Delsarte–Yudin and Cohn–Woo three-point bounds for 33 particles on the sphere S¹¹ with the Riesz repulsion 1/r⁸

N = 33 classical particles lie on the unit sphere in ℝ¹², and r is the chord between two. The energy E sums 1/r⁸ over all 528 pairs, and E₀ is its minimum.

Bounds are rounded outwards (lower ones down, upper ones up). The percentages that pairs and triples leave or close come from the printed bounds, and shares of the slack are rounded so that they add up.

With t = x·y = 1 − r²/2, a pair has f(t) = 1/(2 − 2t)⁴. The zonal polynomials of S¹¹ are P₁ = t, P₂ = (12t² − 1)/11, P₃ = (14t³ − 3t)/11, P₄ = (224t⁴ − 84t² + 3)/143, … By the addition theorem, each structure factor S_k = 1 + (2/33) Σ_pairs P_k(t) is a sum of squares. For h = Σ c_k P_k,
E = 544.5 c₀ − 16.5 h(1) + Σ_pairs (f − h) + 16.5 Σ_(k≥1) c_k S_k,
so E₀ ≥ 544.5 c₀ − 16.5 h(1) if h ≤ f and c₁, c₂, … ≥ 0.

Where should h touch f? The uniform moments are ⟨t^j⟩ = 0, 1/12, 0, 1/56, … If S₁ to S_m vanished, a particle's 32 partners would have Σ t^j = 33⟨t^j⟩ − 1 = −1, 7/4, −1, −23/56, … up to j = m. Rule m, the Gauss or Radau quadrature for these sums, puts w partners at each root t of a polynomial. As f's derivatives are nonnegative, its Hermite interpolant there is an h ≤ f. Each has c_k ≥ 0, and proves E₀ ≥ 16.5 Σ w f. The last column is the rule's own 1 + Σ w P_(m+1)(t), which no real configuration can make negative. All entries are calculated from the unrounded t and w.
m | polynomial | t (w) | f(t) | lower bound | S_(m+1)
1 | 32t + 1 | −1/32 (32) | 0.05526 | 29.1 | −1.9
2 | (t + 1)(124t − 3) | −1 (1.73), 0.024 (30.27) | 0.003906, 0.06893 | 34.53 | −0.93
3 | 80t² + 44t − 3 | −0.611 (4.4), 0.061 (27.6) | 0.009271, 0.08051 | 37.33 | 1.6
At m = 4, the rule has a root outside (−1, 1). Rule 3 has S₅ = 1.3, S₆ = 0.74, S₇ = 0.97, S₈ = 1.1, S₉ = 1.0, and nothing negative up to k = 16, so by duality those degrees add nothing.

For an explicit h of degree 3, round the nodes to −0.6, −0.6, 0.1, 0.1 (doubled where h is tangent). Calculated unrounded and shown to 5 decimals, f's divided differences are
order 0: 0.00954, 0.00954, 0.09526, 0.09526
order 1: 0.02384, 0.12246, 0.42338
order 2: 0.14089, 0.42988
order 3: 0.41285
h = 0.00954 + 0.02384(t + 0.6) + 0.14089(t + 0.6)² + 0.41285(t + 0.6)²(t − 0.1)
= 0.0597 + 0.29199t + 0.59502t² + 0.41285t³
= 0.10928 + 0.38046 P₁ + 0.54543 P₂ + 0.32438 P₃.
Here f − h = (t + 0.6)²(t − 0.1)² f⁽⁴⁾(ξ)/24 ≥ 0, h(1) = 1.35955 and E₀ ≥ 37.0.

Could real particles follow rule 3? Call its shells A, B. The polynomials ℓ_a = Σ ℓ_ak P_k that are 1 on shell a and 0 on the others are 0.0912 − 1.4866 P₁, 0.9088 + 1.4866 P₁. Sums of their products would be uniform averages, so a pair in shell c, at t, would carry 33 Σ ℓ_ak ℓ_bk P_k(t)/n_k − ℓ_a(1)δ_bc − ℓ_b(1)δ_ac triangles with the other sides a and b, where n_k = 1, 12 counts harmonics. The table uses the unrounded t and ℓ.
ab on c | Gram determinant | count
AA on A | −0.578 | −0.65
AB on A | 0.295 | 4.055
BB on A | 0.614 | 23.541
AA on B | 0.295 | 0.647
AB on B | 0.614 | 3.757
BB on B | 0.989 | 22.838
The count is negative for AA on A. About one particle, each of its B partners would see others at azimuthal cosines −0.617 (×3.757), 0.058 (×22.838), so (from the unrounded values) their structure factors on S¹⁰ would start 0, 0, 0.16, 1.57, 1.26, 0.73.

For three distinct particles x, y, z let u = x·y, v = x·z, p = y·z − uv and q = (1 − u²)(1 − v²). The zonal polynomials of the azimuths about x become Q₀ = 1, Q₁ = p, Q₂ = (11p² − q)/10, Q₃ = (13p³ − 3pq)/10, Q₄ = (65p⁴ − 26p²q + q²)/40, Q₅ = (17p⁵ − 10p³q + pq²)/8, … Averaged over triples, M_k[i, j] = 31⟨u^i v^j Q_k⟩ + ⟨u^(i+j) (1 − u²)^k⟩ is positive semidefinite, by the same addition theorem, and the Gram determinant requires q ≥ p². A semidefinite program adds this up to total degree D, and interval arithmetic verifies its bound.
D | moments | nearest shells t (w) with w > 0.06, uncertified | lower bound | seconds
6 | 22 | −1 (0.2), −0.58 (4.2), 0.01 (10.5), 0.09 (17.2) | 37.68 | 0.08
8 | 40 | −0.69 (2.3), −0.36 (3.8), 0.07 (25.3), 0.3 (0.5) | 38.863 | 0.5
10 | 66 | −0.77 (0.6), −0.55 (3.3), −0.13 (5.5), 0.09 (21.9), 0.26 (0.6) | 39.047 | 0.2
12 | 101 | −1 (0.1), −0.56 (4.5), −0.27 (0.1), −0.0008 (15.4), 0.14 (11.9) | 39.106 | 3.8
14 | 146 | −1 (0.1), −0.56 (4.7), −0.0001 (15.2), 0.14 (12) | 39.107 | 14
16 | 203 | −1 (0.1), −0.56 (4.7), 0 (15.2), 0.14 (12) | no gain | 12

The best of 1000 numerical descents has, numerically, 3 kinds of site (11 + 11 + 11), with t from −0.604 to 0.145. Its verified energy gives 39.107 ≤ E₀ ≤ 39.529. Pairs alone leave 5.6% of the upper bound. Triples close 15.9% of that at D = 6, 69.7% at D = 8, 78.1% at D = 10, 80.8% at D = 12, 80.8% at D = 14 and 80.8% at D = 16, leaving 1.1%.

At D = 8 the gain over pairs (uncertified) falls to 34% without M₀, 23% without M₁ and 76% without M₂. It stays above 95% without any one of q ≥ p², M₃ and M₄. At D = 14, S₁ to S₅ are 0, 0.0042, 0.19, 1.5, 1.2 in the relaxed optimum (where 0 means under 10⁻⁴) and 1.8×10⁻⁵, 0.00098, 0.31, 1.3, 1.3 in the trial. On the trial, the certificate's slack comes from penalized triangles (76%), M₀ (12%), M₁ (7%) and smaller terms (5%). No pair's slack can exceed the gap, so interval bounds on it show that a ground state has every r ≥ 0.75.